Anticommuting sets for a compass model on an infinite decorated chain of four sites per cell

Each site has a spin ½ with Pauli matrices X, Y, Z, and a string is a product of these. H is the sum of h over all shifts of the site numbers by multiples of 4. Enclose the ground-state energy per cell, e₀, for
  (a) h = Z₁Z₃ + X₁X₄ + X₂X₃ + X₃X₇ + Y₄Y₇
  (b) h = X₁X₃ + Z₁Z₄ − Z₂Z₃ − Y₃Y₇ − X₄X₇
  (c) h = −Y₁Y₃ − X₁X₄ − X₂X₃ − X₃X₇ − Z₄Z₇

Bounds are rounded outwards (lower ones down, upper ones up). Percentages come from the rounded numbers as printed.

(a) Giving each term its own lowest eigenvalue, e₀ ≥ −5. After averaging the state over shifts, a string and its shifts have the same mean. These terms anticommute:
  Z₁Z₃ with X₁X₄, X₂X₃, X₃X₇
  X₁X₄ with Y₄Y₇
  X₃X₇ with Y₄Y₇, Z₅Z₇
  Y₄Y₇ with Z₅Z₇, X₆X₇, X₇X₁₁
A sum Σ aP of mutually anticommuting strings squares to Σ a², so it is at least −√(Σ a²). Splitting the terms into such groups,
  X₃X₇ + Z₅Z₇ + Y₄Y₇ ≥ −√(1 + 1 + 1) = −√3
  X₂X₃ + X₁X₄ ≥ −2 (term by term)
and e₀ ≥ −2 − √3 ≥ −3.7321.

Putting a = ⟨P⟩ gives Σ⟨P⟩² ≤ 1 on any such set. These inequalities can be added with weights, even where the sets overlap. The weighted sets
  1 × {Z₁Z₃, X₁X₄}
  1 × {X₁X₄, Y₄Y₇}
  2 × {X₃X₇, Y₄Y₇, Z₅Z₇}
  2 × {Y₄Y₇, Z₅Z₇, X₆X₇}
add up to 5⟨Z₁Z₃⟩² + 2⟨X₁X₄⟩² + 2⟨X₂X₃⟩² + 2⟨X₃X₇⟩² + 5⟨Y₄Y₇⟩² ≤ 6. By Cauchy–Schwarz, with each squared coupling divided by its coefficient in that sum,
  ⟨h⟩² ≤ 6·(1/5 + 1/2 + 1/2 + 1/2 + 1/5) = 57/5,
so e₀ ≥ −3.3764.

For an upper bound, take these blocks side by side (unnormalized, with Z = 1 on ↑), repeated every eight sites:
  |↑↑⟩ − |↓↓⟩ on sites 1 and 4, with ⟨Z₁⟩ = ⟨Y₄⟩ = 0, ⟨X₁X₄⟩ = −1
  |↑↑⟩ + |↑↓⟩ − |↓↑⟩ − |↓↓⟩ on sites 2 and 3, with ⟨X₃⟩ = 1, ⟨Y₃⟩ = ⟨Z₃⟩ = 0, ⟨X₂X₃⟩ = −1
  3|↑↑⟩ − 4|↑↓⟩ − 4|↓↑⟩ + 3|↓↓⟩ on sites 5 and 7, with ⟨X₅⟩ = ⟨X₇⟩ = −24/25, ⟨Y₇⟩ = 0, ⟨Z₅Z₇⟩ = −7/25
  |↑⟩ + |↓⟩ on site 6, with ⟨X₆⟩ = 1
  |↑⟩ + |↓⟩ on site 8, with ⟨X₈⟩ = 1, ⟨Y₈⟩ = 0
A term's mean is the product of its parts' means in the blocks. The terms of h and of its shift by 4 give e₀ ≤ [−1 − 1 − 24/25 − 7/25 − 24/25 − 24/25 − 24/25]/2 = −3.06.

Hence −3.3764 ≤ e₀ ≤ −3.06, a gap of 10% of the trial energy's depth below the spectrum's mean (at 0). A ring of 12 sites, which the trial state does not fit, gives −2.726 (uncertified).

(b) Term by term, e₀ ≥ −5. These terms anticommute:
  X₁X₃ with Z₁Z₄, Z₂Z₃, Y₃Y₇
  Z₁Z₄ with X₄X₇
  Z₂Z₃ with Y₃Y₇
  Y₃Y₇ with X₄X₇, X₅X₇, Z₆Z₇
  X₄X₇ with Z₆Z₇, Y₇Y₁₁
Grouping the terms,
  X₁X₃ − Z₂Z₃ − Y₃Y₇ ≥ −√(1 + 1 + 1) = −√3
  Z₁Z₄ − X₄X₇ ≥ −√(1 + 1) = −√2
and e₀ ≥ −√2 − √3 ≥ −3.1463.

The weighted sets
  5 × {Z₁Z₄, X₄X₇}
  6 × {X₁X₃, Z₂Z₃, Y₃Y₇}
  1 × {Y₃Y₇, X₄X₇, Z₆Z₇}
add up to 6⟨X₁X₃⟩² + 5⟨Z₁Z₄⟩² + 7⟨Z₂Z₃⟩² + 7⟨Y₃Y₇⟩² + 6⟨X₄X₇⟩² ≤ 12. By Cauchy–Schwarz,
  ⟨h⟩² ≤ 12·(1/6 + 1/5 + 1/7 + 1/7 + 1/6) = 344/35,
so e₀ ≥ −3.1351.

For an upper bound, take these blocks side by side, repeated every four sites:
  |↓⟩ on site 2, with ⟨Z₂⟩ = −1
  2|↑↑↑⟩ − |↑↓↓⟩ + 7|↓↑↓⟩ − 2|↓↓↑⟩ on sites 4, 5 and 7, with ⟨Z₄⟩ = −24/29, ⟨Z₅⟩ = 24/29, ⟨Y₇⟩ = 0, ⟨Z₇⟩ = −21/29, ⟨X₄X₇⟩ = 16/29, ⟨X₅X₇⟩ = −16/29
This gives ⟨h⟩ = −16/29 + (24/29)·(−24/29) − (−1)·(−21/29) − 16/29 = −2113/841 ≤ −2.5124.

Hence −3.1351 ≤ e₀ ≤ −2.5124, a gap of 25% of the trial energy's depth below the spectrum's mean (at 0). A ring of 12 sites gives −2.785 (uncertified).

(c) Term by term, e₀ ≥ −5. These terms anticommute:
  Y₁Y₃ with X₁X₄, X₂X₃, X₃X₇
  X₁X₄ with Z₄Z₇
  X₃X₇ with Z₄Z₇, Y₅Y₇
  Z₄Z₇ with Y₅Y₇, X₆X₇, X₇X₁₁
Grouping the terms,
  −X₃X₇ − Z₄Z₇ − Y₅Y₇ ≥ −√(1 + 1 + 1) = −√3
  −X₂X₃ − X₁X₄ ≥ −2 (term by term)
and e₀ ≥ −2 − √3 ≥ −3.7321.

The weighted sets
  1 × {Y₁Y₃, X₁X₄}
  1 × {X₁X₄, Z₄Z₇}
  2 × {X₃X₇, Z₄Z₇, Y₅Y₇}
  2 × {Z₄Z₇, Y₅Y₇, X₆X₇}
add up to 5⟨Y₁Y₃⟩² + 2⟨X₁X₄⟩² + 2⟨X₂X₃⟩² + 2⟨X₃X₇⟩² + 5⟨Z₄Z₇⟩² ≤ 6. By Cauchy–Schwarz,
  ⟨h⟩² ≤ 6·(1/5 + 1/2 + 1/2 + 1/2 + 1/5) = 57/5,
so e₀ ≥ −3.3764.

For an upper bound, take these blocks side by side, repeated every four sites:
  |↑⟩ + |↓⟩ on site 2, with ⟨X₂⟩ = 1
  4|↑↑↑⟩ + 4|↑↑↓⟩ + 5|↑↓↑⟩ + 3|↑↓↓⟩ + 3|↓↑↑⟩ + 5|↓↑↓⟩ + 4|↓↓↑⟩ + 4|↓↓↓⟩ on sites 4, 5 and 7, with ⟨X₄⟩ = ⟨X₅⟩ = 32/33, ⟨X₇⟩ = 31/33, ⟨Z₄Z₇⟩ = ⟨Y₅Y₇⟩ = 8/33
This gives ⟨h⟩ = −8/33 − (32/33)·(32/33) − 31/33 − (31/33)·(31/33) − 8/33 = −3536/1089 ≤ −3.2470.

Hence −3.3764 ≤ e₀ ≤ −3.2470, a gap of 4.0% of the trial energy's depth below the spectrum's mean (at 0). A ring of 12 sites gives −3.250.